# A lower bound for every wave function made of electron pairs in fixed orbitals: one C–H σ bond and one C–N σ bond of the molecule OC1C=N1

The molecule C₂H₃NO (SMILES OC1C=N1, with its heavy atoms numbered from the left). Bond lengths in Å: C2–N 1.49; C3–H7 1.06. We keep 4 electrons in 4 delocalized RHF/cc-pVDZ orbitals, named by their main parts, and freeze the other 26. Filled in the mean field: 1 = sp(C3→H7) + s(H7) − sp(C2→N) − sp(N→C2), 2 = sp(C3→H7) + s(H7) + sp(C2→N) + sp(N→C2). Empty: 3 = sp(C2→N) − sp(N→C2), 4 = sp(C3→H7) − s(H7). Only h_pp and the Coulomb and exchange integrals are kept, as no others matter below.

H = Σ h_pq E_pq + ½ Σ (pq|rs) (E_pq E_rs − δ_qr E_ps), where E_pq = a†_p↑ a_q↑ + a†_p↓ a_q↓. It is defined by these rounded integrals, in units of 10 millihartree, with h_pq = h_qp and (pq|rs) = (qp|rs) = (rs|pq). Any others are zero.
h11 = −205, h22 = −192, h33 = −110, h44 = −105
(11|11) = 51, (11|22) = 47, (11|33) = 40, (11|44) = 52, (22|22) = 48, (22|33) = 48, (22|44) = 41, (33|33) = 62, (33|44) = 27, (44|44) = 66
(12|12) = 21, (13|13) = 6, (14|14) = 10, (23|23) = 10, (24|24) = 6, (34|34) = 1

Proved bounds are rounded outwards, the gaps between them come from the printed numbers, and a number after “at most” is rounded up. Means, estimates and other approximate numbers below are rounded one at a time, so a list of them can miss its exact total in the last digit, and one that shows as zero may just be small.

Let E be the lowest energy of 4 electrons among states in which each of these orbitals is either empty or doubly occupied (seniority zero). They include perfect pairing, the antisymmetrized geminal power and pair coupled cluster in these orbitals, so a lower bound on E limits the expectation value of H in any of those wave functions.

## Pairs as hard-core bosons

Let b_p = a_p↓ a_p↑ and N_p = b_p†b_p, which is 0 or 1. The b of different orbitals commute, and b_p b_p† = 1 − N_p. On these states
H = Σ_p (2 h_pp + (pp|pp)) N_p + Σ_{p<q} (4 (pp|qq) − 2 K_pq) N_p N_q + Σ_{p<q} K_pq (b_p†b_q + b_q†b_p),
with K_pq = (pq|pq). Count departures from the mean-field state Φ by x_i = 1 − N_i for its filled orbitals and x_a = N_a for its empty ones. Then the first two sums are
D = −549 + 213 x1 + 190 x2 + 162 x3 + 196 x4 + 146 x1x2 − 148 x1x3 − 188 x1x4 − 172 x2x3 − 152 x2x4 + 106 x3x4

## A trial state

Moving a pair from i to a raises D by some Δ. If that were the only excitation, it would have the amplitude −t, with t = K/(Δ/2 + √(Δ²/4 + K²)), and would lower the energy by K t. These are the main ones.

| i → a | K | Δ | t | K t |
| --- | --- | --- | --- | --- |
| 1 → 3 | 6 | 227 | 0.026 | 0.16 |
| 1 → 4 | 10 | 221 | 0.045 | 0.45 |
| 2 → 3 | 10 | 180 | 0.055 | 0.55 |
| 2 → 4 | 6 | 234 | 0.0256 | 0.15 |

Tuning the amplitudes numerically for the lowest energy gives
ψ = exp(−0.02 b3†b1 − 0.04 b4†b1 − 0.05 b3†b2 − 0.02 b4†b2) Φ.
Summing exactly over its 6 configurations gives ⟨x⟩ ≈ (0.002, 0.003, 0.003, 0.002). D has the mean −548.0147 and the hops −2.1955, both rounded up, so E ≤ −550.21.

## A nearly linear bound on D

The squares will need a positive multiple of each x, so first get rid of most of D's products. They are large, but they are nearly those of the square of the total charge. With y_i = −x_i and y_a = x_a, the sum Σ y is zero, so we may subtract (Σ λ_p y_p)(Σ y). That takes λ_p + λ_q from the coefficient of each y_p y_q, and λ_p from that of x_p, as x² = x. If every y_p y_q had the same coefficient, taking each λ to be half of it would remove them all. In general we tune the λ numerically for the best final bound, together with the bounds on the products that remain. That tuning allows the square of any combination of the b, or of the b†, and not only the simpler squares in the next section. Tuning the λ, with general squares and nothing rounded, reaches a lower bound of about −550.39 (computed, not proved). With
λ = (87, 81, 61, 71),
D = −549 + 126 x1 + 109 x2 + 101 x3 + 125 x4 − 22 x1x2 − 30 x1x4 − 30 x2x3 − 26 x3x4
Drop the positive products. Bound each negative one by its own x, using x_p (1 − x_q) ≥ 0:
−22 x1x2 ≥ −22 x1, −30 x1x4 ≥ −14 x1 − 16 x4, −30 x2x3 ≥ −16 x2 − 14 x3, −26 x3x4 ≥ −26 x4
That leaves
D ≥ −549 + 90 x1 + 93 x2 + 87 x3 + 83 x4

## Squares that vanish to first order

To first order in its amplitudes, a state like ψ is annihilated by B_i = b_i† + Σ_a t_ia b_a† and by B_a = b_a + Σ_i t_ia b_i. Subtract Σ z_p B_p†B_p from H. That removes the hop between i and a exactly if t_ia = K_ia/(z_i + z_a). The squares of the B also contain z_p x_p + r_p (1 − x_p), where r_p = Σ_q z_q t_pq², which we round up, and the r are what lowers the bound. A hop c between two filled or two empty orbitals becomes a square when |c| (x_p + x_q) is added, so that is taken from the x too. The z should be as large as all this allows. Subtracting μ Σ y trades the filled orbitals' coefficients against the empty ones'. The numerically tuned value μ = 6 leaves room for
z = (75.8, 78.7, 80.7, 76.8)
B1 = b1† + (6/156.5) b3† + (10/152.6) b4†
B2 = b2† + (10/159.4) b3† + (6/155.5) b4†
B3 = b3 + (6/156.5) b1 + (10/159.4) b2
B4 = b4 + (10/152.6) b1 + (6/155.5) b2

The squares' cross terms also change the hops between two filled or two empty orbitals, to c = K_pq − Σ_s z_s t_ps t_qs. The table below adds up their unrounded sizes for each orbital, and rounds up. The c are about
20.61 for 1–2, 0.62 for 3–4

| orbital | coefficient of x, with μ | z | r | sizes of its leftover hops | what is left |
| --- | --- | --- | --- | --- | --- |
| 1 | 96 | 75.8 | 0.449 | 20.62 | 0.029 |
| 2 | 99 | 78.7 | 0.432 | 20.62 | 0.112 |
| 3 | 81 | 80.7 | 0.422 | 0.62 | 0.102 |
| 4 | 77 | 76.8 | 0.443 | 0.62 | 0.023 |

No leftover is negative. Hence E ≥ −549 − 0.449 − 0.432 − 0.422 − 0.443 = −550.746.

The lower bound is at most 0.54 below the upper bound. Evaluating each nonnegative part in ψ shows where that slack lies.

| part | slack |
| --- | --- |
| the squares for the filled orbitals | 0.12 |
| the squares for the empty orbitals | 0.12 |
| the squares for the leftover hops | 0.18 |
| the products that were dropped or bounded | 0.12 |
| the leftover terms in x, and rounding | 0.00 |

## Putting the other hops to work

A hop K between two filled or two empty orbitals was paid for by the plain square of b_p + b_q or its adjoint, which doesn't vanish on ψ. Use the square of B_p + B_q instead. It pays for part of the main hops as well, and should win back up to about K Σ_s (t_ps + t_qs)².

| hop | K | estimated gain |
| --- | --- | --- |
| 1–2 | 21 | 0.44 |
| 3–4 | 1 | 0.02 |

Do this for 1–2, and skip any hop whose estimate is under 5% of the largest. So subtract Σ Z_pq B_p†B_q, where the matrix Z has z on its diagonal and these K off it, and is positive definite. The amplitudes must now solve Σ_j Z_ij t_ja + Σ_b t_ib Z_ba = K_ia, and r_p = Σ t_pq Z_qs t_sp. With μ = −3, take
z = (87, 90, 89.6, 85.7)
B1 = b1† + 0.0277 b3† + 0.0545 b4†
B2 = b2† + 0.0524 b3† + 0.0276 b4†
B3 = b3 + 0.0277 b1 + 0.0524 b2
B4 = b4 + 0.0545 b1 + 0.0276 b2

The squares' cross terms also change the hops between two filled or two empty orbitals, to c = K_pq − Z_pq − Σ t_ps Z_su t_uq. The table below adds up their unrounded sizes for each orbital, and rounds up. The c are about
−0.26 for 1–2, 0.66 for 3–4

| orbital | coefficient of x, with μ | z | r | sizes of its leftover hops | what is left |
| --- | --- | --- | --- | --- | --- |
| 1 | 87 | 87 | 0.324 | 0.26 | 0.064 |
| 2 | 90 | 90 | 0.312 | 0.26 | 0.052 |
| 3 | 90 | 89.6 | 0.375 | 0.67 | 0.105 |
| 4 | 86 | 85.7 | 0.391 | 0.67 | 0.021 |

No leftover is negative. Rounding the amplitudes leaves hops between filled and empty orbitals whose sizes add up to at most 0.03. Hence E ≥ −549 − 0.324 − 0.312 − 0.375 − 0.391 − 0.03 = −550.432.

The lower bound is at most 0.23 below the upper bound. Evaluating each nonnegative part in ψ shows where that slack lies.

| part | slack |
| --- | --- |
| the squares for the filled orbitals | 0.04 |
| the squares for the empty orbitals | 0.03 |
| the squares for the leftover hops | 0.01 |
| the products that were dropped or bounded | 0.12 |
| the leftover terms in x, and rounding | 0.03 |

## Result

So, rounding outwards, −550.44 ≤ E ≤ −550.21 is proved for this Hamiltonian. The window is 0.23 wide (about 2.3 millihartree), against the 1.21 by which the upper bound lies below the mean-field determinant. Diagonalizing in floating point gives E ≈ −550.22, which isn't part of the proof.

# The same method for 8 electrons in 8 orbitals of thioketene

Thioketene (C₂H₂S, SMILES C=C=S, with its heavy atoms numbered from the left). It lies in the yz plane. Bond lengths in Å: C1–C2 1.29; C2–S 1.56. We keep 8 electrons in 8 localized RHF/6-31G orbitals, and freeze the other 22. Filled in the mean field: 1 = s(S), 2 = πx(C1–C2), 3 = πy(C2–S), 4 = px(S). Empty: 5 = πy*(C2–S), 6 = πx*(C1–C2), 7 = outer px(S), 8 = outer s(S). Outer orbitals lie beyond the valence shells. Only h_pp and the Coulomb and exchange integrals are kept, as no others matter below.

H = Σ h_pq E_pq + ½ Σ (pq|rs) (E_pq E_rs − δ_qr E_ps), where E_pq = a†_p↑ a_q↑ + a†_p↓ a_q↓. It is defined by these rounded integrals, in units of 5 millihartree, with h_pq = h_qp and (pq|rs) = (qp|rs) = (rs|pq). Any others are zero.
h11 = −645, h22 = −468, h33 = −572, h44 = −568, h55 = −507, h66 = −430, h77 = −366, h88 = −380
(11|11) = 112, (11|22) = 40, (11|33) = 79, (11|44) = 89, (11|55) = 66, (11|66) = 48, (11|77) = 71, (11|88) = 82, (22|22) = 93, (22|33) = 56, (22|44) = 48, (22|55) = 75, (22|66) = 92, (22|77) = 43, (22|88) = 37, (33|33) = 82, (33|44) = 74, (33|55) = 79, (33|66) = 62, (33|77) = 62, (33|88) = 63, (44|44) = 88, (44|55) = 66, (44|66) = 55, (44|77) = 71, (44|88) = 69, (55|55) = 96, (55|66) = 81, (55|77) = 57, (55|88) = 54, (66|66) = 95, (66|77) = 48, (66|88) = 42, (77|77) = 63, (77|88) = 60, (88|88) = 68
(13|13) = 12, (14|14) = 17, (15|15) = 8, (16|16) = 3, (17|17) = 5, (18|18) = 13, (23|23) = 1, (24|24) = 3, (25|25) = 2, (26|26) = 27, (27|27) = 1, (34|34) = 4, (35|35) = 22, (36|36) = 1, (37|37) = 1, (38|38) = 3, (45|45) = 2, (46|46) = 8, (47|47) = 11, (48|48) = 4, (56|56) = 3, (57|57) = 1, (58|58) = 1, (67|67) = 3, (68|68) = 1, (78|78) = 10

Let E be the lowest energy of 8 electrons among states in which each of these orbitals is either empty or doubly occupied (seniority zero).

## Pairs as hard-core bosons

On these states
H = Σ_p (2 h_pp + (pp|pp)) N_p + Σ_{p<q} (4 (pp|qq) − 2 K_pq) N_p N_q + Σ_{p<q} K_pq (b_p†b_q + b_q†b_p),
with K_pq = (pq|pq). Count departures from the mean-field state Φ by x_i = 1 − N_i for its filled orbitals and x_a = N_a for its empty ones. Then the first two sums are
D = −2661 + 404 x1 + 275 x2 + 260 x3 + 252 x4 + 158 x5 + 185 x6 + 283 x7 + 272 x8 + 160 x1x2 + 292 x1x3 + 322 x1x4 − 248 x1x5 − 186 x1x6 − 274 x1x7 − 302 x1x8 + 222 x2x3 + 186 x2x4 − 296 x2x5 − 314 x2x6 − 170 x2x7 − 148 x2x8 + 288 x3x4 − 272 x3x5 − 246 x3x6 − 246 x3x7 − 246 x3x8 − 260 x4x5 − 204 x4x6 − 262 x4x7 − 268 x4x8 + 318 x5x6 + 226 x5x7 + 214 x5x8 + 186 x6x7 + 166 x6x8 + 220 x7x8

## A trial state

Of the 15 excitations with a nonzero K, we keep only the ten with the largest t.

| i → a | K | Δ | t | K t |
| --- | --- | --- | --- | --- |
| 1 → 5 | 8 | 314 | 0.025 | 0.20 |
| 1 → 7 | 5 | 413 | 0.012 | 0.06 |
| 1 → 8 | 13 | 374 | 0.0347 | 0.45 |
| 2 → 5 | 2 | 137 | 0.015 | 0.03 |
| 2 → 6 | 27 | 146 | 0.179 | 4.83 |
| 3 → 5 | 22 | 146 | 0.1474 | 3.24 |
| 4 → 5 | 2 | 150 | 0.013 | 0.03 |
| 4 → 6 | 8 | 233 | 0.034 | 0.27 |
| 4 → 7 | 11 | 273 | 0.040 | 0.44 |
| 4 → 8 | 4 | 256 | 0.016 | 0.06 |

Tuning the amplitudes numerically for the lowest energy gives
ψ = exp(−0.02 b5†b1 − 0.01 b7†b1 − 0.03 b8†b1 − 0.01 b5†b2 − 0.18 b6†b2 − 0.15 b5†b3 − 0.01 b5†b4 − 0.03 b6†b4 − 0.04 b7†b4 − 0.01 b8†b4) Φ.
Summing exactly over its 45 configurations gives ⟨x⟩ ≈ (0.001, 0.031, 0.022, 0.003, 0.023, 0.032, 0.002, 0.001). D has the mean −2652.019 and the hops −18.366, both rounded up, so E ≤ −2670.38.

## A nearly linear bound on D

With y_i = −x_i and y_a = x_a, the sum Σ y is zero, so we may subtract (Σ λ_p y_p)(Σ y). Tuning the λ, with general squares and nothing rounded, reaches a lower bound of about −2671.84 (computed, not proved). With
λ = (132, 62, 160, 124, 232, 86, 108, 86),
D = −2661 + 272 x1 + 213 x2 + 100 x3 + 128 x4 − 74 x5 + 99 x6 + 175 x7 + 186 x8 − 34 x1x2 + 66 x1x4 + 116 x1x5 + 32 x1x6 − 34 x1x7 − 84 x1x8 − 2 x2x5 − 166 x2x6 + 4 x3x4 + 120 x3x5 + 22 x3x7 + 96 x4x5 + 6 x4x6 − 30 x4x7 − 58 x4x8 − 114 x5x7 − 104 x5x8 − 8 x6x7 − 6 x6x8 + 26 x7x8
Keep each positive product k_ia x_i x_a whose filled and empty orbitals are joined by a hop, and drop the other positive products. Bound each negative one by its own x, using x_p (1 − x_q) ≥ 0:
−34 x1x2 ≥ −34 x1, −34 x1x7 ≥ −11 x1 − 23 x7, −84 x1x8 ≥ −39 x1 − 45 x8, −2 x2x5 ≥ −2 x5, −166 x2x6 ≥ −108 x2 − 58 x6, −30 x4x7 ≥ −30 x7, −58 x4x8 ≥ −58 x8, −114 x5x7 ≥ −114 x7, −104 x5x8 ≥ −104 x8, −8 x6x7 ≥ −8 x7, −6 x6x8 ≥ −6 x8
That leaves
D ≥ −2661 + 188 x1 + 105 x2 + 100 x3 + 128 x4 − 76 x5 + 41 x6 − 27 x8 + 116 x1x5 + 32 x1x6 + 120 x3x5 + 22 x3x7 + 96 x4x5 + 6 x4x6

## Squares that vanish to first order

Subtract Σ z_p B_p†B_p from H. Subtract the square of b_i†b_a + t_ia too, with the weight k_ia, which uses up a kept product and costs k_ia t_ia². That removes the hop between i and a exactly if t_ia = K_ia/(z_i + z_a + k_ia). The numerically tuned value μ = −82 leaves room for
z = (78.2, 24.4, 2.1, 25.5, 2.2, 117.7, 69.2, 44.9)
B1 = b1† + (8/196.4) b5† + (3/227.9) b6† + (5/147.4) b7† + (13/123.1) b8†
B2 = b2† + (2/26.6) b5† + (27/142.1) b6† + (1/93.6) b7†
B3 = b3† + (22/124.3) b5† + (1/119.8) b6† + (1/93.3) b7† + (3/47) b8†
B4 = b4† + (2/123.7) b5† + (8/149.2) b6† + (11/94.7) b7† + (4/70.4) b8†
B5 = b5 + (8/196.4) b1 + (2/26.6) b2 + (22/124.3) b3 + (2/123.7) b4
B6 = b6 + (3/227.9) b1 + (27/142.1) b2 + (1/119.8) b3 + (8/149.2) b4
B7 = b7 + (5/147.4) b1 + (1/93.6) b2 + (1/93.3) b3 + (11/94.7) b4
B8 = b8 + (13/123.1) b1 + (3/47) b3 + (4/70.4) b4

The squares' cross terms also change the hops between two filled or two empty orbitals, to c = K_pq − Σ_s z_s t_ps t_qs. The table below adds up their unrounded sizes for each orbital, and rounds up. The c are about
−0.33 for 1–2, 11.64 for 1–3, 16.37 for 1–4, 0.78 for 2–3, 1.71 for 2–4, 3.69 for 3–4, 2.58 for 5–6, 0.82 for 5–7, 0.62 for 5–8, 2.76 for 6–7, 0.81 for 6–8, 9.55 for 7–8

| orbital | coefficient of x, with μ | z | r | sizes of its leftover hops | what is left |
| --- | --- | --- | --- | --- | --- |
| 1 | 106 | 78.2 | 0.605 | 28.35 | 0.055 |
| 2 | 23 | 24.4 | 4.27 | 2.82 | 0.05 |
| 3 | 18 | 2.1 | 0.269 | 16.12 | 0.049 |
| 4 | 46 | 25.5 | 1.418 | 21.78 | 0.138 |
| 5 | 6 | 2.2 | 0.341 | 4.03 | 0.111 |
| 6 | 123 | 117.7 | 0.968 | 6.16 | 0.108 |
| 7 | 82 | 69.2 | 0.438 | 13.13 | 0.108 |
| 8 | 55 | 44.9 | 0.963 | 10.98 | 0.083 |

No leftover is negative. The terms k t² add up to at most 4.002. Hence E ≥ −2661 − 0.605 − 4.27 − 0.269 − 1.418 − 0.341 − 0.968 − 0.438 − 0.963 − 4.002 = −2674.274.

The lower bound is at most 3.90 below the upper bound.

| part | slack |
| --- | --- |
| the squares for the filled orbitals | 0.88 |
| the squares for the empty orbitals | 1.13 |
| the squares for the leftover hops | 1.02 |
| the squares of the b_i†b_a + t | 0.25 |
| the products that were dropped or bounded | 0.59 |
| the leftover terms in x, and rounding | 0.01 |
| rounding of the total and of the rows above | 0.02 |

## Putting the other hops to work

A hop K between two filled or two empty orbitals was paid for by the plain square of b_p + b_q or its adjoint, which doesn't vanish on ψ. Use the square of B_p + B_q instead.

| hop | K | estimated gain |
| --- | --- | --- |
| 1–3 | 12 | 0.94 |
| 1–4 | 17 | 0.96 |
| 2–3 | 1 | 0.11 |
| 2–4 | 3 | 0.26 |
| 3–4 | 4 | 0.29 |
| 5–6 | 3 | 0.34 |
| 5–7 | 1 | 0.07 |
| 5–8 | 1 | 0.09 |
| 6–7 | 3 | 0.22 |
| 6–8 | 1 | 0.07 |
| 7–8 | 10 | 0.55 |

Do this for 1–3, 1–4, 2–3, 2–4, 3–4, 5–6, 5–7, 5–8, 6–7, 6–8 and 7–8. So subtract Σ Z_pq B_p†B_q, where the matrix Z has z on its diagonal and these K off it, and is positive definite. The amplitudes must now solve Σ_j Z_ij t_ja + Σ_b t_ib Z_ba + k_ia t_ia = K_ia, and r_p = Σ t_pq Z_qs t_sp. With μ = −88, take
z = (99.6, 19.7, 11.8, 39.4, 11.5, 129, 87.6, 60.7)
B1 = b1† + 0.0264 b5† + 0.0081 b6† + 0.0149 b7† + 0.0762 b8†
B2 = b2† + 0.0416 b5† + 0.1799 b6† + 0.002 b7† − 0.004 b8†
B3 = b3† + 0.1507 b5† + 0.0006 b6† + 0.0007 b7† + 0.0257 b8†
B4 = b4† + 0.0041 b5† + 0.0404 b6† + 0.0822 b7† + 0.0175 b8†
B5 = b5 + 0.0264 b1 + 0.0416 b2 + 0.1507 b3 + 0.0041 b4
B6 = b6 + 0.0081 b1 + 0.1799 b2 + 0.0006 b3 + 0.0404 b4
B7 = b7 + 0.0149 b1 + 0.002 b2 + 0.0007 b3 + 0.0822 b4
B8 = b8 + 0.0762 b1 − 0.004 b2 + 0.0257 b3 + 0.0175 b4

The squares' cross terms also change the hops between two filled or two empty orbitals, to c = K_pq − Z_pq − Σ t_ps Z_su t_uq. The table below adds up their unrounded sizes for each orbital, and rounds up. The c are about
−0.23 for 1–2, −0.19 for 1–3, −0.31 for 1–4, −0.17 for 2–3, −1.01 for 2–4, −0.10 for 3–4, −0.27 for 5–6, −0.18 for 5–7, −0.42 for 5–8, −0.22 for 6–7, −0.15 for 6–8, −0.29 for 7–8

| orbital | coefficient of x, with μ | z | r | sizes of its leftover hops | what is left |
| --- | --- | --- | --- | --- | --- |
| 1 | 100 | 99.6 | 0.42 | 0.73 | 0.09 |
| 2 | 17 | 19.7 | 4.242 | 1.4 | 0.142 |
| 3 | 12 | 11.8 | 0.311 | 0.46 | 0.051 |
| 4 | 40 | 39.4 | 0.874 | 1.42 | 0.054 |
| 5 | 12 | 11.5 | 0.49 | 0.87 | 0.12 |
| 6 | 129 | 129 | 0.764 | 0.64 | 0.124 |
| 7 | 88 | 87.6 | 0.332 | 0.7 | 0.032 |
| 8 | 61 | 60.7 | 0.694 | 0.87 | 0.124 |

No leftover is negative. Rounding the amplitudes leaves hops between filled and empty orbitals whose sizes add up to at most 0.055. The terms k t² add up to at most 2.82. Hence E ≥ −2661 − 0.42 − 4.242 − 0.311 − 0.874 − 0.49 − 0.764 − 0.332 − 0.694 − 0.055 − 2.82 = −2672.002.

The lower bound is at most 1.63 below the upper bound.

| part | slack |
| --- | --- |
| the squares for the filled orbitals | 0.38 |
| the squares for the empty orbitals | 0.40 |
| the squares for the leftover hops | 0.08 |
| the squares of the b_i†b_a + t | 0.09 |
| the products that were dropped or bounded | 0.59 |
| the leftover terms in x, and rounding | 0.07 |
| rounding of the total and of the rows above | 0.02 |

## Testing a natural-orbital functional

Piris's functional PNOF7 prescribes the means of x_p x_q and b_p†b_q directly, without a wave function. Pair the orbitals as 2–6 and 3–5, and let φ_p = √(⟨x_p⟩(1 − ⟨x_p⟩)). The two orbitals of a pair are excited together, with ⟨b_i†b_a⟩ = −φ_i. Orbitals of different pairs are excited independently, and yet have ⟨b_p†b_q⟩ = −φ_p φ_q. With ⟨x⟩ = 0.033 and 0.024 for the pairs, which is near its minimum, and 0 for any other orbital, its energy is about −2669.44. That is above the proved bound, so this test doesn't rule these means out. We paired only orbitals whose t in the first table is over 0.05, and more pairs could lower that energy.

## Result

So, rounding outwards, −2672.01 ≤ E ≤ −2670.38 is proved for this Hamiltonian. The window is 1.63 wide (about 8.1 millihartree), against the 9.38 by which the upper bound lies below the mean-field determinant. Diagonalizing in floating point gives E ≈ −2670.43, which isn't part of the proof.